The lowest S° level of three bosons on a centre of charge 10: Temple's bound with correlated Gaussians

Three identical spinless bosons of unit mass and charge −1 move around a fixed charge Z = 10. In the continuum and in atomic units, H = Σᵢ(pᵢ²/2 − 10/rᵢ) + Σᵢ<ⱼ 1/rᵢⱼ. The sector S° has L = 0 and odd parity, with multiplets at E₁ ≤ E₂ ≤ …. Enclose E₁.

Bounds and ranges are rounded outwards (lower ends down, upper ends up), with c and η rounded up, and ρ − U down. The tables' gaps and shares come from the printed numbers.

Without repulsion S° begins with 2p3p4p and 2p3d4d at −21.181. With hydrogenic orbitals of charge ζ, the repulsion in 2p3p4p S° is, in Slater integrals, F⁰(2p,3p) − F²(2p,3p)/5 − G⁰(2p,3p) + G²(2p,3p)/5 + F⁰(2p,4p) − F²(2p,4p)/5 − G⁰(2p,4p) + G²(2p,4p)/5 + F⁰(3p,4p) − F²(3p,4p)/5 − G⁰(3p,4p) + G²(3p,4p)/5 ≈ (0.09394 − 2022/390625 − 0.009909 + 0.002265 + 1457/26244 − 13/6561 − 560/177147 + 8.008×10⁻⁴ + 0.04749 − 0.003290 − 0.004428 + 0.001061)ζ ≤ 0.1732ζ. So E₁ ≤ (61/288)(ζ² − 20ζ) + 0.1732ζ, or −19.483 at ζ = 9.59. Temple's inequality needs a proved ρ ≤ E₂ above the trial energy U, and −21.181 falls 1.7 short of this one. Bazley's inequality 1/r₁₂ ≥ P(P r₁₂ P)⁻¹P gives solvable Hamiltonians below H, where P projects on pairs from a set of hydrogenic and compact Slater-type orbitals. All omitted orbitals of each l are lowered to the first of them (marked ≥) and feel no repulsion, so the lowest state that uses one is infinitely degenerate, and caps every bound.
orbitals | states | cap (core + omitted orbitals) | E₁ ≥ | E₂ ≥
no repulsion | – | – | −21.181 | −21.181
2p–4p, 3d–4d | 4 | Pᵉ + ≥5p at −19.307 | −19.622 | −19.395
2p–7p, 3d–7d | 80 | 2p + ≥4f, ≥4f at −18.750 | −19.588 | −19.366
2p–7p, 3d–7d + 9 compact | 294 | 2p + ≥4f, ≥4f at −18.750 | −19.537 | −19.314
2p–7p, 3d–7d, 4f–5f + 25 compact | 1464 | Pᵉ + ≥8p at −18.046 | −19.533 | −19.287
We take ρ = −19.287.

Let ψ be a normalized sum of Gaussians exp(−Σ aᵢⱼ rᵢ·rⱼ) times u·(v × w), with u, v and w linear in the rᵢ, projected on S°. Put U = ⟨H⟩, R = (H − U)ψ and σ = ‖R‖. No spectrum lies between E₁ and ρ, so ⟨(H − E₁)(H − ρ)⟩ ≥ 0, which is Temple's E₁ ≥ U − σ²/(ρ − U). Gaussians lack cusps, so it can pay to discount R at high momenta. Inserting a weight 1/(H + c) > 0 replaces σ² by (ρ + c)⟨R,(H + c)⁻¹R⟩. Split H into kinetic and potential energy, T + V. In this sector H ≥ −19.533, so a dilation gives 0.9T + V ≥ −19.533/0.9. Hence H + c ≥ 0.1(T + 4) for c = 22.11 ≥ 0.1 × 4 + 19.533/0.9. As (ρ + c)/0.1 ≤ 28.3, the weighted bound is E₁ ≥ U − 28.3η/(ρ − U), for any η ≥ ⟨R,(T + 4)⁻¹R⟩. In ball arithmetic, with gaps relative to a binding energy of about 2.27:
Gaussians | U | ρ − U | σ² | Temple | η | weighted | its gap | seconds
1 | −18.38 | not positive | 51.5 | no bound | 0.881 | no bound | – | 0.04
5 | −19.5133 | 0.226 | 3.70 | −35.9 | 0.00832 | −20.56 | 46% | 0.3
20 | −19.53121 | 0.244 | 0.459 | −21.42 | 8.62×10⁻⁴ | −19.6312 | 4.4% | 1.8
60 | −19.532429 | 0.245 | 0.0651 | −19.799 | 3.77×10⁻⁵ | −19.53679 | 0.19% | 6.3
150 | −19.5324721 | 0.245 | 0.00590 | −19.5566 | 1.67×10⁻⁶ | −19.532666 | 0.0085% | 26
350 | −19.53247365 | 0.245 | 4.27×10⁻⁴ | −19.53422 | 1.75×10⁻⁷ | −19.5324939 | 0.00089% | 110

To get η, use 1/(T + 4) ≤ 2.61 Σ t·exp(−tT) over t = 0.1, 0.01, …. For three of the bases, here is ⟨R,exp(−tT)R⟩ with its rounded share of the sum. At all smaller t it's replaced by σ².
t | five Gaussians | 60 Gaussians | 350 Gaussians
0.1 | 0.00764 (24%) | 2.68×10⁻⁵ (19%) | 1.13×10⁻⁷ (17%)
0.01 | 0.114 (36%) | 5.97×10⁻⁴ (41%) | 3.08×10⁻⁶ (46%)
0.001 | 0.941 (30%) | 0.00366 (25%) | 1.80×10⁻⁵ (27%)
10⁻⁴ | 2.99 (9.4%) | 0.0138 (9.6%) | 4.96×10⁻⁵ (7.4%)
10⁻⁵ | – | – | 1.22×10⁻⁴ (1.8%)
the rest | 3.70 (1.3%) | 0.0651 (5.0%) | 4.27×10⁻⁴ (0.71%)

The last bound loses 28.3 × 1.75×10⁻⁷/0.245 = 2.02×10⁻⁵, where Temple's loses 4.27×10⁻⁴/0.245 = 0.00174. Down the ladder the residual's effective kinetic energy σ²/η runs 58, 440, 530, 1700, 3500, 2400, against ⟨T⟩ ≈ 19.5. The earlier U lie 1.3, 2.3, 1.5, 1.2 and 0.93 times their η above the last U, whereas the bound has to allow for an error of 116η. The weighted bound first beats the comparison's −19.533 at 150 Gaussians. With ρ = −21.181 there would be no bound. Choosing the share of T and c afresh, the last gap would be 0.0015% with ρ = −19.395, 0.0013% with ρ = −19.366, 0.00099% with ρ = −19.314 and 0.00088% if ρ reached −19.284, a separate upper bound on E₂.

Thus −19.5324939 ≤ E₁ ≤ −19.53247365, with the lower bound from the weighted column at 350 Gaussians. Only a core of unnatural parity couples with a free boson to S°. The S° continuum starts at the lowest Pᵉ level of two bosons, which a separate calculation puts in [−17.263665, −17.263663]. So E₁ is bound by 2.268808 to 2.268831. By Eckart, at most (U − E₁)/(ρ − E₁) ≤ 2.03×10⁻⁵/0.245 ≤ 8.3×10⁻⁵ of ψ's weight is in other levels. Uncertified, ψ has ⟨rᵢ⟩ = 1.463, ⟨rᵢⱼ⟩ = 2.402, ⟨1/rᵢ⟩ = 1.3548 and ⟨1/rᵢⱼ⟩ = 0.5265, so ⟨V⟩ = −30 × 1.3548 + 3 × 0.5265 ≈ −39.06.

The same method at other charges:
Z | ρ without repulsion | ρ with Bazley's | Gaussians | U | η | weighted
4 | −3.3889 | −2.6973 | 350 | −2.771848233 | 6.55×10⁻⁸ | −2.77185190
6 | −7.625 | −6.531 | 350 | −6.663866202 | 9.27×10⁻⁸ | −6.66387520
18 | −68.625 | −65.136 | 350 | −65.60384054 | 8.74×10⁻⁷ | −65.604062